The lowest Fᵉ level of four bosons on a centre of charge 10, by projecting the repulsion

Four identical spinless bosons of unit mass and charge −1 move around a fixed charge Z = 10. In the continuum and in atomic units, H = Σᵢ(pᵢ²/2 − 10/rᵢ) + Σᵢ<ⱼ 1/rᵢⱼ. The sector Fᵉ has L = 3 and even parity, with multiplets at E₁ ≤ E₂ ≤ …. Enclose E₁.

Bounds and ranges are rounded outwards (lower ends down, upper ends up), with the blocks' levels rounded down. The shares kept and each step's gap come from the printed numbers.

Without repulsion the orbitals lie at −50/n², and Fᵉ begins with 1s²2p4f at −115.625; 1s²2p5f at −114.5. So E₁ ≥ −115.625. As Z → ∞ the lowest level becomes 1s²2p4f. The hydrogenic Slater integrals of 1s²2p4f, in units of Z, are F⁰ = 5/8 for 1s²; F⁰ = 59/243, G¹ = 112/2187 for 1s2p; F⁰ = 122069/1953125, G³ = 704/48828125 for 1s4f; F⁰ = 14713/236196, F² = 4085/413343, G² = 4784/1594323, G⁴ = 1040/531441 for 2p4f.

For a projector P on pair functions, Cauchy–Schwarz gives 1/r₁₂ ≥ P(P r₁₂ P)⁻¹P (Bazley). With a single function this replaces ⟨1/r₁₂⟩ by 1/⟨r₁₂⟩. At Z = 10 the six pairs of 1s²2p4f Fᵉ are:
pair | number | ⟨1/r₁₂⟩ | ⟨r₁₂⟩ | share kept
1s² S | 1 | F⁰ = 6.250 | 0.2188 | 73%
1s2p P° | 2 | F⁰ + G¹/3 = 2.599 | 0.5108 | 75%
1s4f F° | 2 | F⁰ + G³/7 = 0.6250 | 1.806 | 89%
2p4f Fᵉ | 1 | F⁰ − F²/5 − 3G²/35 + G⁴/21 = 0.6015 | 1.874 | 89%
Summed over pairs, that keeps 10.1 of a repulsion of 13.3.

Let P cover all pairs from 1s, 2p, 4f, so that a boson outside this set feels no repulsion. Lower all omitted orbitals of each l to the first of them, written for instance ≥3d (Fox). This comparison Hamiltonian splits into blocks. The inner block, with all four in the set, has nine states, starting at −105.481. The others have infinitely degenerate levels. Here are the lowest few, one for each symmetry of the core, which is named by its largest component:
1s² S + ≥3d, ≥3d: −95.412 − 50/9 − 50/9 ≥ −106.524
1s²2p P° + ≥5f: −103.997 − 50/25 ≥ −105.997
1s²4f F° + ≥3p: −97.430 − 50/9 ≥ −102.986
The first undercuts −105.481, so E₁ ≥ −106.524.

Next we add hydrogenic shells or compact orbitals r^(l+j) exp(−20r), j = 0, 1, …, whose one-boson levels are also replaced by lower bounds. Compact (1,1) means one s and one p in all. At each step E₁ lies above the lesser of the two block columns, and below full CI in the same orbitals, all verified in interval arithmetic. Gaps are relative to 12.300, the best CI energy's rise above −115.625, and times leave out the integrals and the other moves.
step | added | states | inner block's lowest level | lowest other block | CI | gap | seconds | other moves tried, and their gaps
1 | 1s, 2p, 4f | 9 | −105.481 | S + ≥3d, ≥3d at −106.524 | −102.328 | 34% | 0.1 | –
2 | 3d, 5f | 117 | −105.538 | P° + ≥6f at −105.376 | −102.590 | 24% | 0.1 | compact (1,1): 25%
3 | compact (1,1) | 258 | −104.399 | P° + ≥6f at −104.236 | −102.703 | 14% | 0.1 | 3p, 6f: 20%
4 | compact (2,2,1) | 880 | −103.970 | P° + ≥6f at −103.805 | −102.873 | 8.9% | 0.3 | 3p, 6f: 9.6%
5 | 3p, 6f | 2278 | −103.847 | P° + ≥7f at −103.312 | −103.194 | 5.3% | 1.1 | compact (3,3,2,1): 6.1%
6 | compact (3,3,2,1) | 7334 | −103.653 | P° + ≥7f at −103.118 | −103.256 | 3.2% | 1.7 | 4p, 7f: 4.7%
7 | compact (5,4,3,2) | 19197 | −103.559 | P° + ≥7f at −103.023 | −103.292 | 2.2% | 2.5 | 4p, 7f: 2.8%
8 | compact (7,6,5,4,3) | 132250 | −103.467 | P° + ≥7f at −102.931 | −103.325 | 1.2% | 29 | 4p, 7f: 1.9%
Step 2 moves the limiting block's ≥3d to ≥4d for two bosons, worth 50(1/9 − 1/16 + 1/9 − 1/16) = 4.86, and the bound, now set by the inner block, gains 0.986. Thus −103.467 ≤ E₁ ≤ −103.325, from step 8.

These diagnostics are uncertified, and use unrounded values. The last CI state's repulsion of 11.3 comes mainly from the pair symmetries below. The fourth column is the share that the projection misses in each step's own CI state. The last is how far the lowest inner level, whichever state that then is, falls if this symmetry's repulsion is dropped.
symmetry | pairs | repulsion | missed at steps 1–8 | fall
S | 1.00 | 5.94 | 27%, 27%, 6.5%, 3.2%, 3.2%, 2.3%, 1.8%, 1.2% | 6.02
P° | 2.00 | 4.04 | 25%, 24%, 15%, 6.8%, 4.1%, 1.9%, 1.2%, 0.54% | 4.57
F° | 2.00 | 0.880 | 11%, 0.73%, 0.71%, 0.71%, 0.67%, 0.66%, 0.63%, 0.49% | 1.02
Fᵉ | 1.00 | 0.426 | 11%, 1.7%, 1.7%, 1.7%, 2.1%, 2.0%, 2.0%, 1.8% | 0.455
In all 0.11 is missed, 69% of it in S pairs, against a last gap of 0.142. Traces aside, the CI state (in brackets, the inner block's) has 1.999 (2.000) s, 1.000 (1.000) p and 1.000 (1.000) f bosons, and in unscreened orbitals it includes 70% (73%) 1s²2p4f, 23% (20%) 1s²2p5f, 4.5% (4.2%) 1s²3p4f and 1.4% (1.1%) 1s²3p5f.

A core with L = 0 and even parity can't couple with a free boson to Fᵉ. The Fᵉ continuum starts at the lowest P° level of three bosons, which a separate calculation puts in [−101.81, −101.80]. So E₁ is bound by 1.51 to 1.67. With the inner block's next level in place of its lowest, the lower bound on E₂ first clears −103.325 at step 5, with −103.312, and reaches −102.931 at step 8, which proves E₂ − E₁ ≥ 0.394.

Beyond first order, Δ = E₁ + (37/32)Z² − 1.32989Z lies in [−1.141, −0.998]. Projection and CI at other charges give:
Z = 6 (1s, 2p–4p, 3d, 4f–8f + 14 compact): E₁ in [−34.749, −34.640], Δ in [−1.104, −0.994]
Z = 18 (1s, 2p–3p, 4f–5f + 25 compact): E₁ in [−352.000, −351.658], Δ in [−1.314, −0.971]